The quadrupole polarizability of a confined Coulomb centre, in two dimensions

One particle moves in the 2D continuum with H = −½∇² + V and V = −(1/2)/(r(1 − r)) for r < 1, with a hard wall at r = 1. The positive function ψ = 1 − r solves Hψ = Eψ with E = 0, and so is the ground state. For W = r² cos 2φ, bound α = 2⟨Wψ|(H − E)⁻¹|Wψ⟩/⟨ψ|ψ⟩ from both sides, using only averages in ψ. Bounds are rounded outwards. Widths are taken from the printed bounds; other table entries, intermediate steps and diagnostics use unrounded values.

As an exception, percentages come from the printed numbers.

The density ψ² has ⟨r²⟩ = 1/5, ⟨r³⟩ = 4/35, ⟨r⁴⟩ = 1/14, ⟨r⁵⟩ = 1/21 and ⟨r⁶⟩ = 1/30. With u = rψ′/ψ, ⟨u²r²⟩ = 2, ⟨u²r³⟩ = 12/7 and ⟨u²r⁴⟩ = 3/2, and by parts ⟨2urᵏ⟩ = −(k + 2)⟨rᵏ⟩. The angular factor Y = cos 2φ has mean square 1/2, and −r²∇²Y = 4Y.

For a trial response Fψ, the energy above E is ½⟨|∇F|²⟩, so Hylleraas's principle reads α ≥ ⟨4FW − |∇F|²⟩. With F = f(r)Y this is (1/2)⟨4fr² − f′² − 4f²/r²⟩. The best multiple of r² gives Kirkwood's α ≥ (1/2)×(1/7)²/(8/5) = 5/784 ≈ 0.006377. Adding r³ gives the matrix [8/5, 8/7; 8/7, 13/14] and source v = (1/7, 2/21), so f = 35r²/264 − 2r³/33 and α ≥ (1/2)×(73/5544) = 73/11088 ≈ 0.0065836.

From above, take any flow J that carries the induced charge, −∇·(ψ²J) = 2ψ²W. Then ⟨4FW − |∇F|²⟩ = ⟨|J|² − |J − ∇F|²⟩, so α ≤ ⟨|J|²⟩ (Thomson's principle), with no need for a gap. For J = aY r̂ + br∇Y, any a(r) fixes 4b = 2r³ + ra′ + (1 + 2u)a, and α ≤ (1/2)⟨a² + 4b²⟩. A purely angular flow gives α ≤ (1/2)⟨r⁶⟩ = 1/60 ≈ 0.01667. For a = cr, the bound is (1/8)[2/15 − 2×(4/7)c + Bc²], with B = 4×2 − 8×(1/5) = 32/5. At c = 5/56 it is α ≤ 121/11760 ≈ 0.01029. Two terms have B = [32/5, 36/7; 36/7, 61/14] and the source 4v, so a = 65r/176 − 23r²/66 and α ≤ 109/15840 ≈ 0.0068814.

With n terms on each side (powers 2, 3, 4, 5, … in f, and one lower in a):
n | ms | α ≥ | α ≤ | width/α
1 | 0.4 | 0.0063 | 0.0103 | 60%
2 | 0.8 | 0.00658 | 0.00689 | 4.7%
3 | 1 | 51/7700 | 51/7700 | 0

The bounds meet, so J = ∇F and α is exact. Kirkwood's value, 5/784, is 3.7% too low. Read backwards with the last row, Unsöld's α ≤ 2⟨W²⟩/Δ limits the gap Δ from E to this channel's spectrum to at most 10.79.